Closed-form bounds for a C₂₄H₁₆ hydrocarbon with five hexagons in the Hubbard model

The molecule is C₂₄H₁₆, with the SMILES C=Cc1cc2ccc3cccc4ccc(c1-c1ccccc1)c2c34. Its 24 carbons, numbered in that order, have one π orbital each, and the 28 bonds are 1–2–…–22, 23–24, 3–16, 5–23, 8–24, 12–24, 15–23 and 17–22. The Hamiltonian is H = −t Σ hᵢⱼ + U Σ nᵢ↑nᵢ↓, where hᵢⱼ = Σσ (c†ᵢσ cⱼσ + h.c.) hops along a bond. Here t = 1 and U = 3, so energies are in units of t.

We bracket E₀, the lowest energy of this finite lattice model with 24 π electrons, from the bond graph and its spectrum. Working figures are rounded, while bounds come from interval arithmetic.

Bounds are rounded outwards (lower ones down, upper ones up), and working figures to the nearest. Gaps and percentages come from the printed bounds, and a percentage after “at least” is rounded down.

The graph is bipartite, with the 12 atoms 1, 3, 5, 7, 9, 11, 13, 15, 17, 19, 21 and 24 on one sublattice and 12 on the other, so by Lieb's theorem the ground state has spin 0. Its adjacency matrix A has no zero eigenvalues, and the eigenvalues are ±x, where y = x² solves y¹² − 28y¹¹ + 337y¹⁰ − … + 144 = 0. So x = 2.58076, 2.24560, 1.96787, 1.79596, 1.61380, 1.34920, 1.11595, 1 (three times), 0.61077 and 0.39478. Dropping the repulsion gives E₀ ≥ −2Σx ≥ −33.350.

At half filling the repulsion equals 1.5Σ(nᵢ − 1)². Give each atom all of its repulsion and half of each hop. Its d neighbours act as one orbital with hopping √d/2, so that star's lowest energy is 0.75 − √(0.5625 + d). With one of degree 1, 14 of degree 2 and nine of degree 3, E₀ ≥ −0.5000 − 14×0.8508 − 9×1.1375 = −22.6487.

Langer and Mattis's bound splits H − 18 by spin, into two copies of Tσ + 0.75Σsᵢ(nᵢσ − ½), where Tσ is one spin's hopping and sᵢ = 2nᵢ,−σ − 1 = ±1 is conserved. With s the diagonal matrix of those signs, each is at least −½tr√(A² + 0.5625 − 0.75(As + sA)). Changing sign on one sublattice reverses only the last term, so by concavity it can be dropped:
E₀ ≥ 18 − tr√(A² + 0.5625) ≈ 18 − 2(2.6875 + 2.3675 + 2.1059 + 1.9463 + 1.7796 + 1.5436 + 1.3446 + 3×1.2500 + 0.9672 + 0.8476) = −20.6796, and the certified bound is E₀ ≥ −20.680.

For upper bounds, let the two spins fill the negative levels of −A with opposite staggered potentials ±Δ. At Δ = 0.8, with ω = √(x² + Δ²), each eigenvalue ±x contributes −x²/ω to the hopping energy and Δ/ω to the total staggered moment.

x | eigenvalues | ω | x²/ω | Δ/ω
2.58076 | 2 | 2.7019 | 2.4651 | 0.2961
2.24560 | 2 | 2.3838 | 2.1154 | 0.3356
1.96787 | 2 | 2.1243 | 1.8230 | 0.3766
1.79596 | 2 | 1.9661 | 1.6405 | 0.4069
1.61380 | 2 | 1.8012 | 1.4459 | 0.4441
1.34920 | 2 | 1.5685 | 1.1606 | 0.5100
1.11595 | 2 | 1.3731 | 0.9070 | 0.5826
1.00000 | 6 | 1.2806 | 0.7809 | 0.6247
0.61077 | 2 | 1.0065 | 0.3706 | 0.7948
0.39478 | 2 | 0.8921 | 0.1747 | 0.8968

The hopping energy is −28.8910, and the moment per atom is m = 0.54313. Each atom's double occupancy is (1 − mᵢ²)/4, and uneven moments only lower the total, so this spin-density wave's repulsion is at most 18(1 − m²) ≈ 12.6902, and E₀ ≤ −16.200. A self-consistent unrestricted determinant reaches −16.266, with |n↑ − n↓| = 0.77 (1), 0.63 (4), 0.62 (2), 0.60 (9, 11), 0.59 (6, 7, 13, 14), 0.58 (18, 22), 0.57 (20), 0.56 (10, 19, 21), 0.53 (16), 0.49 (3), 0.47 (5, 15, 17) and 0.46 (8, 12, 23, 24) on the atoms in brackets.

The free determinant Φ can also be mixed with Σ(nᵢ↑ − ½)(nᵢ↓ − ½)Φ. Φ's bond orders pᵢⱼ = (sign A)ᵢⱼ run from 0.403 on 16–17 to 0.906 on 1–2. Before rounding, they have Σp⁴ = 4.366 over all pairs and Σp³ = 6.511 over bonds. By Wick's theorem the new state has norm² v = (24 + 2×4.366)/16 = 2.046, and lies (33.349 + 2×6.511)/(4v) = 5.666 above Φ. This two-state mixture has about −15.349 + 2.833 − √(2.833² + 9v), and gives E₀ ≤ −17.657.

A product of singlets puts the six-electron ground state on the hexagons {3, 4, 5, 15, 16, 23}, {8, 9, 10, 11, 12, 24} and {17, 18, 19, 20, 21, 22} (at most −4.4333 each) and the two-electron one on 1–2, 6–7 and 13–14 (1.5 − √6.25 = −1.0000 each). The other seven bonds average to zero, so E₀ ≤ −16.299.

With the two-state mixture, −20.680 ≤ E₀ ≤ −17.657, a gap of 17% of that state's binding energy from separate atoms. A matrix-product state of bond dimension 200 reaches −18.898, so at least 41% of that gap is on the upper side. Redoing the closed-form constructions at other U, with Δ retuned (to 0, the free determinant, for U ≤ 2), gives:

U | E₀ ≥ | ≤ spin-density wave | ≤ two-state mixture | ≤ product of singlets | gap to the best of these
0.5 | −30.525 | −30.349 | −30.438 | −27.122 | 0.29%
1 | −28.036 | −27.349 | −27.689 | −24.487 | 1.3%
2 | −23.912 | −21.349 | −22.542 | −19.936 | 6.1%
4 | −18.110 | −12.839 | −12.900 | −13.491 | 34%
8 | −11.754 | −6.834 | 5.697 | −7.560 | 55%
16 | −6.626 | −3.478 | 42.425 | −3.919 | 69%